A lower bound from an effective Hamiltonian: 6 electrons in 5 orbitals of difluoramine with its N–H bond stretched to 1.35 Å

Difluoramine (F₂HN, SMILES FNF, with its heavy atoms numbered from the left), with its N–H bond stretched from 1.04 to 1.35 Å. Bond lengths in Å: F1–N 1.38. We keep 6 electrons in 5 delocalized RHF/cc-pVDZ orbitals, named by their main parts, and freeze the other 20. Filled in the mean field: 1 = σ(F1–N) + σ(N–H) + sp(N), 2 = σ(F1–N) − σ(N–H) − sp(N), 3 = σ(N–H) − sp(N). Empty: 4 = σ*(N–H), 5 = σ*(F1–N).
H = Σ h_pq E_pq + ½ Σ (pq|rs) (E_pq E_rs − δ_qr E_ps), where E_pq = a†_p↑ a_q↑ + a†_p↓ a_q↓. It is defined by these rounded integrals, in millihartree, with h_pq = h_qp and (pq|rs) = (qp|rs) = (rs|pq). Any others are small, and are set to zero.
h11 = −3901, h22 = −3338, h33 = −3156, h44 = −2477, h55 = −2909, h12 = 27, h13 = 55, h14 = −250, h15 = 299, h23 = −103, h24 = 366, h25 = 174, h34 = −372, h35 = −32, h45 = 35
(11|11) = 727, (11|22) = 557, (11|33) = 524, (11|44) = 453, (11|55) = 683, (22|22) = 593, (22|33) = 534, (22|44) = 507, (22|55) = 560, (33|33) = 625, (33|44) = 500, (33|55) = 531, (44|44) = 592, (44|55) = 441, (55|55) = 705
(12|12) = 135, (13|13) = 66, (14|14) = 46, (15|15) = 145, (23|23) = 76, (24|24) = 80, (25|25) = 116, (34|34) = 99, (35|35) = 34, (45|45) = 27
(11|12) = 90, (11|14) = 46, (11|15) = −30, (11|23) = 28, (11|24) = −90, (11|25) = 45, (11|34) = 91, (11|35) = 30, (11|45) = −44, (22|12) = −37, (22|13) = 2, (22|14) = 49, (22|15) = −8, (22|23) = 13, (22|24) = −78, (22|25) = −46, (22|34) = 45, (22|35) = −10, (22|45) = 6, (33|12) = −66, (33|13) = −49, (33|14) = 41, (33|15) = −90, (33|23) = 44, (33|24) = −51, (33|25) = −76, (33|34) = 89, (33|45) = 15, (44|12) = −77, (44|13) = 37, (44|14) = 42, (44|15) = −63, (44|23) = −58, (44|24) = −2, (44|25) = −49, (44|34) = −14, (44|35) = −21, (44|45) = 14, (55|12) = 78, (55|13) = −15, (55|14) = 39, (55|15) = −20, (55|23) = 46, (55|24) = −99, (55|25) = 15, (55|34) = 101, (55|35) = 27, (55|45) = −30
(12|13) = 10, (12|14) = −34, (12|15) = 63, (12|23) = 11, (12|24) = 2, (12|25) = 93, (12|34) = 6, (12|35) = 29, (12|45) = −32, (13|14) = 14, (13|15) = 22, (13|23) = −52, (13|24) = 7, (13|25) = 25, (13|34) = −26, (13|35) = −22, (13|45) = −17, (14|15) = −39, (14|23) = −2, (14|24) = −40, (14|25) = −30, (14|34) = 33, (14|35) = −16, (14|45) = −8, (15|23) = 6, (15|24) = 2, (15|25) = 76, (15|34) = −37, (15|45) = −8, (23|24) = −26, (23|25) = −13, (23|34) = 40, (23|35) = 4, (24|25) = 18, (24|34) = −66, (24|35) = −3, (24|45) = 5, (25|34) = −22, (25|35) = 24, (25|45) = −35, (34|35) = 11, (34|45) = −9, (35|45) = 3

The aim is a lower bound on the lowest singlet level from a small matrix. The search is for the few configurations that have to be treated exactly. The exact low levels and their states were computed first, by diagonalization. No proof relies on them, but they were used to pose the problem, and help to choose where to start, which bounds to try or keep and when to stop. A ket such as |22u0d⟩ is the normalized, spin-adapted configuration with those occupations n1, n2, …, where u and d are single electrons that raise and lower the running spin by ½ (Condon–Shortley phases, creators in orbital order). Numbers are shown rounded, so 0.00 need not be exactly zero, and bounds are rounded outwards. Any number whose inputs aren't all shown comes from unrounded values, and a list of the lowest or largest may stop within a tie.

Setting up
E₁ ≤ E₂ ≤ … are the levels of H on the 50 singlet configurations of 6 electrons.
Measure energies from ⟨22200|H|22200⟩ = 2h11 + 2h22 + 2h33 + (11|11) + (22|22) + (33|33) + 4(11|22) + 4(11|33) + 4(22|33) − 2(12|12) − 2(13|13) − 2(23|23) = −2·3901 − 2·3338 − 2·3156 + 727 + 593 + 625 + 4·557 + 4·524 + 4·534 − 2·135 − 2·66 − 2·76 = −12939. The mean field of |22200⟩, F_pq = h_pq + Σ_r n_r [(pq|rr) − ½(pr|rq)], has F11 = −1213, F22 = −774, F33 = −557, F44 = 218 and F55 = 344, with the rest at most 2 in size.
The lowest diagonal energies:
  |22200⟩ at 0
  ⟨22u0d|H|22u0d⟩ = F55 − F33 − (33|55) + 2(35|35) = 344 + 557 − 531 + 2·34 = 438
  ⟨22ud0|H|22ud0⟩ = F44 − F33 − (33|44) + 2(34|34) = 218 + 557 − 500 + 2·99 = 473
  ⟨2u2d0|H|2u2d0⟩ = F44 − F22 − (22|44) + 2(24|24) = 218 + 774 − 507 + 2·80 = 645
  |2u20d⟩ at 790, |220ud⟩ at 840

Round 1
Gershgorin's theorem, with positive weights w, comes from a square (w_g c_f ± w_f c_g)² in the amplitudes of each two coupled configurations. Outside a chosen model space, it puts H above the diagonal matrix G_f = H_ff − R_f/w_f, with R_f = Σ |H_fg| w_g over the others outside. If the model space has m configurations, then by min-max level m + 1 is at least the lowest row G_f.
Take |22200⟩ as the model space. To reach a target t, start at w = 1 and keep raising each weight to the first whole number above R_f/(H_ff − t).
Take the target t = −140, the best for the fold below of ten that were tried, each raised by bisection as far as limited weights allow. 10 rows fall short, the worst needing 1013/578 = 1.8 for |22u0d⟩, 1317/613 = 2.1 for |22ud0⟩ and 1207/785 = 1.5 for |2u2d0⟩. The weights settle at 8 for |22ud0⟩; 6 for |22u0d⟩, |2u2d0⟩ and |22020⟩; 2 to 5 for 45 more. For example:
  |22ud0⟩: 473 − (144.2·6 to |22020⟩ + 74·6 to |2u2d0⟩ + 3559 to 31 others)/8 = −136
Let i and j run over a model space, and on the span of the other configurations let H be at least a diagonal matrix with entries b_f > e. Completing the square in their amplitudes folds them into the effective Hamiltonian M_ij = H_ij − Σ_f H_if H_fj/(b_f − e) (Löwdin's partitioning). As H − e has no more negative eigenvalues than M − e, and M falls as e rises, level k is at least the lesser of e and M's k-th eigenvalue.
Fold into |22200⟩, with b_f = G_f and e = −255. This e is a round value near the best one, which was found numerically. The largest terms:
  |22020⟩: coupling 99; H_ff = 965, b_f − e = 269
  |20220⟩: coupling 80; H_ff = 1301, b_f − e = 280
  |20202⟩: coupling 116; H_ff = 1526, b_f − e = 229
  |02202⟩: coupling 145; H_ff = 2104, b_f − e = 852
Then:
  M11 = 0 − 116²/229 − 99²/269 − 145²/852 − … = −256.4
So E₁ ≥ −256.4.
A configuration with the coupling v to M's eigenvector costs the bound v²/(b_f − e), against a second-order estimate of v²/(H_ff − e). Moving it into the model space should save about the difference, but moving in a low configuration may instead raise every b_f.
Candidates:
  |22ud0⟩: H_ff = 473, v = 1.4, cost 0.017, estimate 0.003
  |22u0d⟩: H_ff = 438, v = −1.4, cost 0.016, estimate 0.003
  |22020⟩: H_ff = 965, v = 99, cost 36, estimate 8.0
  |20220⟩: H_ff = 1301, v = 80, cost 23, estimate 4.1
  |20202⟩: H_ff = 1526, v = 116, cost 59, estimate 7.6
Moving in each pair, with a new scan of the targets for each:
  |22ud0⟩ and |22u0d⟩, with t = 40: E₁ ≥ −221
  |22ud0⟩ and |22020⟩, with t = 0.3 H_ff − 250: E₁ ≥ −208
  |22ud0⟩ and |20220⟩, with t = −20: E₁ ≥ −210
  |22ud0⟩ and |20202⟩, with t = −10: E₁ ≥ −211
  |22u0d⟩ and |22020⟩, with t = 0.3 H_ff − 270: E₁ ≥ −217
  |22u0d⟩ and |20220⟩, with t = 0.3 H_ff − 310: E₁ ≥ −238
  |22u0d⟩ and |20202⟩, with t = 0.3 H_ff − 300: E₁ ≥ −227
  |22020⟩ and |20220⟩, with t = 0.3 H_ff − 290: E₁ ≥ −220
  |22020⟩ and |20202⟩, with t = −60: E₁ ≥ −186
  |20220⟩ and |20202⟩, with t = −100: E₁ ≥ −225

Round 2
Take |22200⟩, |22020⟩ and |20202⟩ as the model space.
Take the target t = −60. 10 rows fall short, the worst needing 982/498 = 2.0 for |22u0d⟩, 1173/533 = 2.2 for |22ud0⟩ and 1101/705 = 1.6 for |2u2d0⟩. The weights settle at 8 for |22ud0⟩; 7 for |22u0d⟩; 6 for |2u2d0⟩, |2u20d⟩ and |220ud⟩; 5 for |2udud⟩ and |2uudd⟩; 2 to 4 for 39 more; 1 elsewhere. For example:
  |22ud0⟩: 473 − (74·6 to |2u2d0⟩ + 116·3 to |20ud2⟩ + 3318 to 30 others)/8 = −41
Fold into |22200⟩, |22020⟩ and |20202⟩, with b_f = G_f and e = −186. The largest terms:
  |22ud0⟩: couplings 1.4, −144, 0; H_ff = 473, b_f − e = 145
  |2ud20⟩: couplings 93, −133, 0; H_ff = 1134, b_f − e = 245
  |20ud2⟩: couplings 0, 0, 119; H_ff = 1884, b_f − e = 157
  |u220d⟩: couplings 2.8, 0, −132; H_ff = 1164, b_f − e = 381
  |ud202⟩: couplings −107, 0, 165; H_ff = 1847, b_f − e = 636
Then:
  M11 = 0 − 93²/245 − 145²/959 − 107²/636 − … = −154.9
  M22 = 965 − 144²/145 − 133²/245 − 126²/542 − … = 560.1
  M33 = 1526 − 119²/157 − 132²/381 − 165²/636 − … = 1178.9
  M23 = 0 − 116·99/515 − 57·49/229 − 49·57/507 + … = −55.2
  M12 = 99 + 93·133/245 − 80·76/477 + 47·126/542 + … = 119.9
M's lower triangle:
  |22200⟩: −154.9
  |22020⟩: 119.93, 560.1
  |20202⟩: 112.6, −55.2, 1178.9
Its eigenvalues are −185.1, 577.6 and 1191.6. So E₁ ≥ −186.
The eigenvector for E₁ is (0.98, −0.16, −0.09). Candidates:
  |22ud0⟩: H_ff = 473, v = 25.1, cost 4.4, estimate 0.96
  |22u0d⟩: H_ff = 438, v = −0.91, cost 0.006, estimate 0.001
  |2ud20⟩: H_ff = 1134, v = 114, cost 53, estimate 9.8
  |ud202⟩: H_ff = 1847, v = −120, cost 23, estimate 7.1
  |02202⟩: H_ff = 2104, v = 130.6, cost 18, estimate 7.45
Moving in each pair, with a new scan of the targets for each:
  |22ud0⟩ and |22u0d⟩, with t = 0.3 H_ff − 170: E₁ ≥ −169
  |22ud0⟩ and |2ud20⟩, with t = 0.3 H_ff − 210: E₁ ≥ −159
  |22ud0⟩ and |ud202⟩, with t = 30: E₁ ≥ −157
  |22ud0⟩ and |02202⟩, with t = 10: E₁ ≥ −165
  |22u0d⟩ and |2ud20⟩, with t = 0.3 H_ff − 230: E₁ ≥ −167
  |22u0d⟩ and |ud202⟩, with t = 0.3 H_ff − 230: E₁ ≥ −174
  |22u0d⟩ and |02202⟩, with t = 0.3 H_ff − 230: E₁ ≥ −174
  |2ud20⟩ and |ud202⟩, with t = 0.3 H_ff − 240: E₁ ≥ −153
  |2ud20⟩ and |02202⟩, with t = 0.2 H_ff − 130: E₁ ≥ −160
  |ud202⟩ and |02202⟩, with t = −30: E₁ ≥ −164

Round 3
Take |22200⟩, |22020⟩, |20202⟩, |2ud20⟩ and |ud202⟩ as the model space.
Take the target t = 0.3 H_ff − 240. 13 rows fall short, the worst needing 946/547 = 1.7 for |22u0d⟩, 1164/571 = 2.0 for |22ud0⟩ and 1313/828 = 1.6 for |220ud⟩. The weights settle at 36 for |22ud0⟩; 30 for |22u0d⟩; 29 for |220ud⟩; 28 for |2udud⟩; 26 for |2u20d⟩; 25 for |2u2d0⟩ and |2uudd⟩; 6 to 22 for 38 more. For example:
  |22ud0⟩: 473 − (116·18 to |20ud2⟩ + 74·25 to |2u2d0⟩ + 16143 to 29 others)/36 = −85
Fold into |22200⟩, |22020⟩, |20202⟩, |2ud20⟩ and |ud202⟩, with b_f = 0.3 H_ff − 240 and e = −153. The largest terms:
  |22ud0⟩: couplings 1.4, −144, 0, −9, 0; H_ff = 473, b_f − e = 55
  |2u2d0⟩: couplings 0, −57, −49, 32, 8; H_ff = 645, b_f − e = 106.5
  |2u20d⟩: couplings −1.4, 0, 85, 9, 103; H_ff = 790, b_f − e = 150
  |20220⟩: couplings 80, 76, 27, −89, 0; H_ff = 1301, b_f − e = 303
  |u220d⟩: couplings 2.8, 0, −132, 0, 94; H_ff = 1164, b_f − e = 262
  |02202⟩: couplings 145, 0, 135, 0, −14; H_ff = 2104, b_f − e = 544
Then:
  M11 = 0 − 145²/544 − 80²/303 − 53²/328.5 − … = −121.0
  M22 = 965 − 144²/55 − 126²/401 − 57²/106.5 − … = 350.6
  M33 = 1526 − 132²/262 − 85²/150 − 135²/544 − … = 1215.8
  M44 = 1134 − 89²/303 − 145²/860 − 110²/567 − … = 989.3
  M23 = 0 − 57·49/106.5 − 116·99/591 − 27·76/236 + … = −69.9
M's lower triangle:
  |22200⟩: −121.0
  |22020⟩: 66.6, 350.63
  |20202⟩: 65.1, −69.9, 1215.84
  |2ud20⟩: 106.0, −97.1, −11.2, 989.3
  |ud202⟩: −88.9, 20.4, 117.1, 18.4, 1589.1
Its eigenvalues are −152.6, 345.8, 1011.6, 1193.5 and 1625.6. So E₁ ≥ −153.

A trial state for E₁
Let ψ be the normalized lowest state in a trial space of selected configurations, with the mean μ (an upper bound), the residual r = (H − μ)ψ and the variance σ² = |r|². Select |22200⟩, |22020⟩, |20202⟩, |2ud20⟩ and |ud202⟩. Then μ = −35.9 and σ² = 46300. Here ψ = 0.98|22200⟩ − 0.11|22020⟩ − 0.09|2ud20⟩ − 0.08|20202⟩ + 0.06|ud202⟩.

Result
So E₁ lies in [−153, −35.9], a window of 117.1. Diagonalization gives E₁ = −62.8 and E₂ = 349 (computed).

A second case: 6 electrons in 5 orbitals of difluoramine with its N–H bond stretched to 1.80 Å

Difluoramine (F₂HN, SMILES FNF, with its heavy atoms numbered from the left), with its N–H bond stretched from 1.04 to 1.80 Å. Bond lengths in Å: F1–N 1.38. We keep 6 electrons in 5 delocalized RHF/cc-pVDZ orbitals, named by their main parts, and freeze the other 20. Filled in the mean field: 1 = σ(F1–N) + sp(N), 2 = σ(F1–N) − σ(N–H) − sp(N), 3 = σ(N–H) − sp(N). Empty: 4 = σ*(N–H), 5 = σ*(F1–N).
Now H has these integrals:
h11 = −3830, h22 = −3281, h33 = −2783, h44 = −2376, h55 = −2843, h12 = 42, h13 = 50, h14 = −140, h15 = 308, h23 = −140, h24 = 248, h25 = 107, h34 = −580, h35 = −24, h45 = 4
(11|11) = 754, (11|22) = 560, (11|33) = 458, (11|44) = 407, (11|55) = 701, (22|22) = 632, (22|33) = 493, (22|44) = 441, (22|55) = 575, (33|33) = 509, (33|44) = 481, (33|55) = 459, (44|44) = 526, (44|55) = 409, (55|55) = 711
(12|12) = 124, (13|13) = 48, (14|14) = 33, (15|15) = 160, (23|23) = 71, (24|24) = 46, (25|25) = 115, (34|34) = 162, (35|35) = 21, (45|45) = 20
(11|12) = 89, (11|13) = −15, (11|14) = 19, (11|15) = −27, (11|23) = 39, (11|24) = −58, (11|25) = 68, (11|34) = 144, (11|35) = 13, (11|45) = −24, (22|12) = −52, (22|13) = −20, (22|14) = 32, (22|15) = −25, (22|23) = 54, (22|24) = −68, (22|25) = −59, (22|34) = 130, (22|35) = −2, (22|45) = 10, (33|12) = −62, (33|13) = −6, (33|14) = 21, (33|15) = −81, (33|23) = 17, (33|24) = −16, (33|25) = −52, (33|34) = 70, (33|45) = 9, (44|12) = −50, (44|13) = 27, (44|14) = 30, (44|15) = −61, (44|23) = −34, (44|24) = −13, (44|25) = −42, (44|34) = −7, (44|35) = −8, (44|45) = 4, (55|12) = 66, (55|13) = −20, (55|14) = 17, (55|15) = −22, (55|23) = 47, (55|24) = −61, (55|25) = 33, (55|34) = 151, (55|35) = 11, (55|45) = −14
(12|13) = 8, (12|14) = −22, (12|15) = 76, (12|23) = −12, (12|24) = 9, (12|25) = 91, (12|34) = −17, (12|35) = 3, (12|45) = −20, (13|14) = 27, (13|15) = 10, (13|23) = −46, (13|24) = −14, (13|25) = 3, (13|34) = −24, (13|35) = −21, (13|45) = −17, (14|15) = −24, (14|23) = −17, (14|24) = −26, (14|25) = −20, (14|34) = 21, (14|35) = −15, (14|45) = −11, (15|23) = −12, (15|25) = 73, (15|34) = −48, (15|35) = −5, (15|45) = −8, (23|24) = 10, (23|25) = −12, (23|34) = 55, (23|35) = 6, (23|45) = 6, (24|25) = 12, (24|34) = −49, (24|35) = 3, (24|45) = 2, (25|34) = −22, (25|35) = 9, (25|45) = −22, (34|35) = 6, (35|45) = 14

The aim is a lower bound on the lowest singlet level from a small matrix. The search is for the few configurations that have to be treated exactly. Again the exact levels and states were used to pose the problem, and help to choose where to start, which bounds to try or keep and when to stop.

Setting up
E₁ ≤ E₂ ≤ … are the levels of H on the 50 singlet configurations of 6 electrons.
Measure energies from ⟨22200|H|22200⟩ = 2h11 + 2h22 + 2h33 + (11|11) + (22|22) + (33|33) + 4(11|22) + 4(11|33) + 4(22|33) − 2(12|12) − 2(13|13) − 2(23|23) = −2·3830 − 2·3281 − 2·2783 + 754 + 632 + 509 + 4·560 + 4·458 + 4·493 − 2·124 − 2·48 − 2·71 = −12335. The mean field of |22200⟩ has F11 = −1212, F22 = −738, F33 = −491, F44 = 41 and F55 = 331, with the rest at most 2 in size.
The lowest diagonal energies:
  |22200⟩ at 0
  ⟨22ud0|H|22ud0⟩ = F44 − F33 − (33|44) + 2(34|34) = 41 + 491 − 481 + 2·162 = 375
  ⟨22u0d|H|22u0d⟩ = F55 − F33 − (33|55) + 2(35|35) = 331 + 491 − 459 + 2·21 = 405
  ⟨2u2d0|H|2u2d0⟩ = F44 − F22 − (22|44) + 2(24|24) = 41 + 738 − 441 + 2·46 = 430
  |22020⟩ at 499, |220ud⟩ at 595

Round 1
Take |22200⟩ as the model space.
Take the target t = −220, the best for the fold below of ten that were tried, each raised by bisection as far as limited weights allow. 12 rows fall short, the worst needing 1236/595 = 2.1 for |22ud0⟩, 1281/650 = 2.0 for |2u2d0⟩ and 1269/719 = 1.8 for |22020⟩. The weights settle at 8 for |22ud0⟩ and |2u2d0⟩; 7 for |22020⟩; 6 for |22u0d⟩, |2ud20⟩ and |2udud⟩; 2 to 5 for 42 more; 1 elsewhere. For example:
  |22ud0⟩: 375 − (107.5·7 to |22020⟩ + 65·8 to |2u2d0⟩ + 3414 to 32 others)/8 = −211
Fold into |22200⟩, with b_f = G_f and e = −365. This e is a round value near the best one, which was found numerically. The largest terms:
  |22020⟩: coupling 162; H_ff = 499, b_f − e = 155
  |20202⟩: coupling 115; H_ff = 1411, b_f − e = 360
  |ud202⟩: coupling −103; H_ff = 1730, b_f − e = 182
  |02202⟩: coupling 160; H_ff = 2067, b_f − e = 1042
Then:
  M11 = 0 − 162²/155 − 103²/182 − 115²/360 − … = −366.74
So E₁ ≥ −366.8.
Candidates:
  |22ud0⟩: H_ff = 375, v = 1.4, cost 0.013, estimate 0.003
  |22020⟩: H_ff = 499, v = 162, cost 169, estimate 30
  |2u2d0⟩: H_ff = 430, v = −1.4, cost 0.012, estimate 0.0025
  |ud202⟩: H_ff = 1730, v = −103, cost 59, estimate 5.1
Moving in each one, with a new scan of the targets for each:
  |22ud0⟩, with t = 0.2 H_ff − 260: E₁ ≥ −346
  |22020⟩, with t = 0.2 H_ff − 260: E₁ ≥ −279
  |2u2d0⟩, with t = −170: E₁ ≥ −326
  |ud202⟩, with t = −220: E₁ ≥ −342

Round 2
Take |22200⟩ and |22020⟩ as the model space.
Take the target t = 0.2 H_ff − 260. 15 rows fall short, the worst needing 1129/560 = 2.0 for |22ud0⟩, 1204/604 = 2.0 for |2u2d0⟩ and 1508/908 = 1.7 for |2udud⟩. The weights settle at 37 for |22ud0⟩ and |2u2d0⟩; 31 for |2udud⟩; 30 for |22u0d⟩; 28 for |220ud⟩, |2u20d⟩ and |2ud20⟩; 6 to 27 for 41 more. For example:
  |22ud0⟩: 375 − (65·37 to |2u2d0⟩ + 115·18 to |20ud2⟩ + 15788 to 31 others)/37 = −173
Fold into |22200⟩ and |22020⟩, with b_f = 0.2 H_ff − 260 and e = −279. The largest terms:
  |22ud0⟩: couplings 1.4, −107; H_ff = 375, b_f − e = 94
  |2u2d0⟩: couplings −1.4, −78; H_ff = 430, b_f − e = 105
  |20202⟩: couplings 115, 0; H_ff = 1411, b_f − e = 301
  |02202⟩: couplings 160, 0; H_ff = 2067, b_f − e = 432
  |02022⟩: couplings 0, 160; H_ff = 2542, b_f − e = 527
Then:
  M11 = 0 − 160²/432 − 115²/301 − 103²/365 − … = −229.1
  M22 = 499 − 107²/94 − 78²/105 − 160²/527 − … = 86.2
  M12 = 162 + 69·49/172 − 57·83/297 − 46·71/228 + … = 132.2
M's lower triangle:
  |22200⟩: −229.1
  |22020⟩: 132.2, 86.2
Its eigenvalues are −277.2 and 134.3. So E₁ ≥ −279.
The eigenvector for E₁ is (0.94, −0.34). Candidates:
  |22ud0⟩: H_ff = 375, v = 38, cost 15, estimate 2.2
  |2u2d0⟩: H_ff = 430, v = 25.3, cost 6.1, estimate 0.90
  |2ud20⟩: H_ff = 765, v = 82, cost 39, estimate 6.4
  |20202⟩: H_ff = 1411, v = 108, cost 39, estimate 6.9
  |02202⟩: H_ff = 2067, v = 150, cost 52, estimate 9.6
Moving in each pair, with a new scan of the targets for each:
  |22ud0⟩ and |2u2d0⟩, with t = −90: E₁ ≥ −221
  |22ud0⟩ and |2ud20⟩, with t = −90: E₁ ≥ −203
  |22ud0⟩ and |20202⟩, with t = −90: E₁ ≥ −209
  |22ud0⟩ and |02202⟩, with t = 0.2 H_ff − 210: E₁ ≥ −222
  |2u2d0⟩ and |2ud20⟩, with t = −90: E₁ ≥ −220
  |2u2d0⟩ and |20202⟩, with t = −90: E₁ ≥ −216
  |2u2d0⟩ and |02202⟩, with t = −100: E₁ ≥ −204
  |2ud20⟩ and |20202⟩, with t = −90: E₁ ≥ −207
  |2ud20⟩ and |02202⟩, with t = 0.2 H_ff − 220: E₁ ≥ −216
  |20202⟩ and |02202⟩, with t = −130: E₁ ≥ −232

Round 3
Take |22200⟩, |22020⟩, |22ud0⟩ and |2ud20⟩ as the model space.
Take the target t = −90. 10 rows fall short, the worst needing 898/495 = 1.8 for |22u0d⟩, 993/520 = 1.9 for |2u2d0⟩ and 1497/900 = 1.7 for |2udud⟩. The weights settle at 8 for |22u0d⟩; 7 for |220ud⟩ and |2udud⟩; 6 for |2u2d0⟩, |2u20d⟩ and |2uudd⟩; 2 to 5 for 39 more; 1 elsewhere. For example:
  |22u0d⟩: 405 − (96·7 to |220ud⟩ + 87·7 to |2udud⟩ + 2602 to 28 others)/8 = −80
Fold into |22200⟩, |22020⟩, |22ud0⟩ and |2ud20⟩, with b_f = G_f and e = −203. The largest terms:
  |2u2d0⟩: couplings −1.4, −78, −65, 146; H_ff = 430, b_f − e = 125
  |20220⟩: couplings 46, 71, −14, −102; H_ff = 1044, b_f − e = 163
  |20ud2⟩: couplings 0, 0, 115, 22; H_ff = 1766, b_f − e = 203
  |u220d⟩: couplings −1.4, 0, −79, 0; H_ff = 1162, b_f − e = 133
  |u2udd⟩: couplings −57, −83, 11, 0; H_ff = 1390, b_f − e = 257
  |02202⟩: couplings 160, 0, 0, 0; H_ff = 2067, b_f − e = 657
Then:
  M11 = 0 − 160²/657 − 115²/426 − 103²/484 − … = −169.5
  M22 = 499 − 78²/125 − 103²/312 − 71²/163 − … = 245.2
  M33 = 375 − 115²/203 − 79²/133 − 160²/727 − … = 116.4
  M44 = 765 − 146²/125 − 102²/163 − 98²/410 − … = 372.0
  M24 = −49.5 + 78·146/125 + 71·102/163 + 65·66/389 + … = 127.6
M's lower triangle:
  |22200⟩: −169.5
  |22020⟩: 107.6, 245.2
  |22ud0⟩: 9.27, −110.3, 116.38
  |2ud20⟩: 80.0, 127.6, 95.4, 372.0
Its eigenvalues are −202.1, −0.1, 289.4 and 476.8. So E₁ ≥ −203.

A trial state for E₁
Select |22200⟩, |22020⟩, |22ud0⟩ and |2ud20⟩. Then μ = −57.66 and σ² = 61200. Here ψ = 0.95|22200⟩ − 0.30|22020⟩ − 0.09|2ud20⟩ − 0.07|22ud0⟩.

Result
So E₁ lies in [−203, −57.6], a window of 145.4. Diagonalization gives E₁ = −93.3 and E₂ = 202 (computed).